The dipole moment μ_z of stibine from energy bounds alone

Stibine, SbH₃, has three equal bonds from Sb, spaced evenly about the z axis at the polar angle ∠HSbz, one of them in the yz plane. It has Sb–H = 1.72 Å and ∠HSbz = 56°. Ĥ is the Coulomb Hamiltonian of 8 electrons (18 more are frozen) in 8 orbitals: 4a₁² 4e⁴ 5a₁² of Hartree–Fock (RHF) in def2-TZVP (whose core potential replaces a further 28 electrons, not counted in the labels), and the span of their 4 most occupied MP2 natural virtuals. Its rounded integrals define a finite-basis problem, not the continuum one. Energies are in mEh, with totals counted from E(RHF) = −240.980 Eh. The Fock levels are 4a₁ −747, 4e −461, 5a₁ −360, 5e 229, 6a₁ 407 and 7a₁ 433. Percentages are uncertified weights of vectors in excitations i → a of the RHF determinant (only the largest are listed).

ψ is the lowest of 924 ¹A′ states (in Cs), and A is the dipole moment μ_z, Σqz over all charges q, about the centre of nuclear charge (in D). Operators are projected on these states. Enclose ⟨A⟩ in ψ from the concavity of the lowest energy of Ĥ + λA, using a sharp floor under the second level and these trial states, found anew at each λ in fixed orbitals: Ritz vectors in the Hartree–Fock determinant's Krylov spaces. Bounds are rounded outwards. Widths are taken from the printed bounds; other table entries, intermediate steps and diagnostics use unrounded values.

As exceptions, the worked example's bounds on ⟨A⟩, its δ, each λ* and ratios quoted in the text come from the printed numbers. The Ritz bound U is rounded up, and Temple's L down.

Shell by shell, RHF gives 11.650 (frozen electrons) − 2×1.738 (4a₁) − 4×2.816 (4e) + 2×1.352 (5a₁) ≈ −0.39. A's spectrum lies between A₋ = −24.3 and A₊ = 25.3. With ψ as a trial state, the lowest ¹A′ level of Ĥ + λ(A + 0.4) obeys E₀(λ) ≤ E₀(0) + λ(⟨A⟩ + 0.4). So ⟨A⟩ is enclosed by a Ritz bound U ≥ E₀(0) and Temple's L = E − σ²/(β − E) ≤ E₀(±λ), where E and σ are a trial state's mean energy and spread. β is the second level (at λ = 0, 81% 5a₁ → 5e) rounded down, and is proved by an untimed Cholesky factorization after lifting the lowest state. λ is in mEh per D.

Krylov 4 (4 functions) has U = −57.04. At λ = 5, L = −58.103 − 21.461²/(289 + 58.103) ≈ −59.43, so ⟨A⟩ ≥ −0.4 + (−59.43 + 57.04)/5 ≈ −0.9. At λ = −5, L = −59.210 − 23.144²/(290 + 59.210) ≈ −60.75, so ⟨A⟩ ≤ −0.4 + (−57.04 + 60.75)/5 ≈ 0.4.
λ | E | σ | β | L | ⟨A⟩
−20 | −85.10 | 37.3 | 267 | −89.06 | ≤ 1.3
−10 | −64.61 | 27.0 | 285 | −66.70 | ≤ 0.6
−5 | −59.21 | 23.1 | 290 | −60.75 | ≤ 0.4
−2 | −57.52 | 21.6 | 291 | −58.87 | ≤ 0.6
−1 | −57.22 | 21.3 | 291 | −58.52 | ≤ 1.1
0 | −57.04 | 21.0 | 291 | −58.32 | –
1 | −57.00 | 20.9 | 291 | −58.26 | ≥ −1.7
2 | −57.08 | 20.9 | 291 | −58.34 | ≥ −1.1
5 | −58.10 | 21.5 | 289 | −59.43 | ≥ −0.9
10 | −62.39 | 24.5 | 285 | −64.11 | ≥ −1.2
20 | −80.63 | 35.4 | 266 | −84.25 | ≥ −1.8

Summed over excited states, the uncertified curvature −E₀″(0) is χ = 2×1.09²/441 (47% 4e → 5e) + 2×1.38²/491 (60% 5a₁ → 6a₁) + 2×5.89²/613 (70% 5a₁ → 7a₁) + 2×0.967²/660 (36% 4e² → 5e²) + … ≈ 0.132. If the uncertainty δ = U − L(0) = 1.28 and χ stayed constant, ±λ would give a width of 2δ/λ + χλ, which is least, 1.2, at λ* = √(2.56/0.132) ≈ 4.4. Of the actual 1.3, rounding aside, about 54% comes from curvature, 33% from the errors of L and the rest from the error of U.

For each trial space, trying round λ in a range set by λ*, the excitation gap and A's spread, and with the width in units of 0.107, the distance from RHF's −0.387 to the uncertified true −0.280:
trial | dimension | ms each | δ | λ* | best λ tried | lower | upper | width
RHF | 1 | <0.1 | 210 | 56 | ±20 | −16 | 15 | 290
Krylov 2 | 2 | 2 | 23 | 19 | ±20 | −3.5 | 3.1 | 62
Krylov 4 | 4 | 3 | 1.3 | 4.4 | ±5 | −0.9 | 0.4 | 12
Krylov 6 | 6 | 5 | 0.15 | 1.5 | ±2 | −0.49 | −0.07 | 3.9
Krylov 8 | 8 | 7 | 0.015 | 0.48 | ±0.5 | −0.35 | −0.21 | 1.3

From Krylov 4 to Krylov 8, δ shrinks 87-fold and the width 9.3-fold. The RHF value, −0.387, is first excluded by Krylov 8, and that proves that correlation in this space raises ⟨A⟩ by 0.03 to 0.18 D. ⟨A⟩ is negative, as Krylov 6 is the first to prove. Of the uncertified shift, 0.107, changes of occupation (chiefly 4e −0.067, 5a₁ −0.040, 5e +0.079, 6a₁ +0.023 and 7a₁ +0.014) supply 0.042. The other 0.065 is off-diagonal, A_pq times the density matrix, with its largest terms from 4e–5e (4×2.43×0.0255 ≈ 0.25) and 5a₁–7a₁ (2×3.68×(−0.0282) ≈ −0.21).

Varying Sb–H, with new orbitals but λ kept near its best value above, Krylov 8 gives:
Sb–H | RHF value | β − U | δ | λ | lower | upper
1.72 Å | −0.39 | 348 | 0.015 | ±0.5 | −0.35 | −0.21
2.00 Å | −1.33 | 285 | 0.040 | ±0.5 | −1.27 | −1.02
2.30 Å | −2.28 | 213 | 0.12 | ±1 | −2.14 | −1.71
2.80 Å | −3.46 | 115 | 1.8 | ±2 | −3.5 | −1.1

So ⟨A⟩ falls at each step up to 2.30 Å.